A ring of 23 squares around 1/4 of a flux quantum

· · A B · ·
C D E F G H
I J ○ K L M
N O P Q R S
T U V W · ·

A flux f = 1/4 threads the hole ○, and the lettered unit squares are field-free, with Neumann walls. Bound the lowest eigenvalue λ₁ of the continuum magnetic Laplacian.

Bounds, including those on the difference between two levels, are rounded outwards (lower ones down, upper ones up). Gaps and that difference come from the printed bounds.

For an upper bound, let ψ have constant modulus, and let its phase change only across the strips from the hole to the outside: AE, IJ and PV of length 2; KLM of length 3. They add like resistors, to Σ1/length = 11/6, so λ₁ ≤ (π/2)²/(23×11/6) ≤ 0.0586.

From below, split ψ into its means on the squares and a remainder, which costs at least π². That gives 1/λ₁ ≤ 1/a + 1/π², where a is the lowest level of the squares' graph Laplacian, with the phase π/2 on OP and UV. Less 0.0189, that matrix has these Gaussian pivots:

square | neighbours | diagonal | pivot
A | B E | 1.9811 | 1.981
B | A F | 1.9811 | 1.476
C | D I | 1.9811 | 1.981
D | C E J | 2.9811 | 2.476
E | A D F | 2.9811 | 1.900
F | B E G K | 3.9811 | 2.356
G | F H L | 2.9811 | 2.557
H | G M | 1.9811 | 1.590
I | C J N | 2.9811 | 2.341
J | D I O | 2.9811 | 1.763
K | F L Q | 2.9811 | 2.447
L | G K M R | 3.9811 | 2.886
M | H L S | 2.9811 | 1.759
N | I O T | 2.9811 | 2.380
O | J N P U | 3.9811 | 2.676
P | O Q V | 2.9811 | 2.607
Q | K P R W | 3.9811 | 3.056
R | L Q S | 2.9811 | 2.008
S | M R | 1.9811 | 0.532
T | N U | 1.9811 | 1.416
U | O T V | 2.9811 | 1.424
V | P U W | 2.9811 | 1.369
W | Q V | 1.9811 | 0.00082

All 23 are positive, so a > 0.0189 and λ₁ ≥ 0.0188. On Crouzeix–Raviart triangles of diameter h:

h | edges | Liu's bound | linear Ritz | gap/Ritz | time
1 | 151 | 0.0203 | 0.0264 | 23% | 20 ms
1/2 | 578 | 0.0220 | 0.0245 | 10% | 40 ms
1/4 | 2260 | 0.02272 | 0.02368 | 4.1% | 80 ms
1/8 | 8936 | 0.02300 | 0.02339 | 1.7% | 0.4 s

Given Liu's bound on a higher level, Lehmann–Goerisch with quartic elements encloses two.

f | graph bound | given | λ₁ | λ₂ | strips' bound
1/10 | 0.00307 | λ₃ ≥ 0.444 | 0.003788 to 0.003789 | 0.2330 to 0.2331 | 6π²/6325 ≤ 0.00937
1/5 | 0.0121 | λ₃ ≥ 0.472 | 0.01498 to 0.01499 | 0.2034 to 0.2035 | 24π²/6325 ≤ 0.0375
1/4 | 0.0188 | λ₃ ≥ 0.488 | 0.02319 to 0.02320 | 0.1857 to 0.1858 | 3π²/506 ≤ 0.0586
3/10 | 0.0268 | λ₃ ≥ 0.504 | 0.03298 to 0.03299 | 0.1673 to 0.1674 | 54π²/6325 ≤ 0.0843
2/5 | 0.0455 | λ₃ ≥ 0.53 | 0.05614 to 0.05616 | 0.1318 to 0.1319 | 96π²/6325 ≤ 0.150
9/20 | 0.0546 | λ₃ ≥ 0.537 | 0.06764 to 0.06765 | 0.1171 to 0.1172 | 243π²/12650 ≤ 0.190
1/2 | 0.0592 | λ₃ ≥ 0.54 | 0.07355 to 0.07357 | 0.1101 to 0.1102 | 6π²/253 ≤ 0.235

At f = 1/2 they avoid crossing by 0.0365 to 0.0367, and the lower quartic state has these probabilities, in percent and uncertified:

  ·   · 2.0 3.2   ·   ·
0.4 0.1 1.3 4.1 6.5 8.0
1.1 1.0   ○ 5.7 7.2 8.3
2.4 2.9 4.6 6.3 7.6 8.6
3.4 4.0 5.1 6.2   ·   ·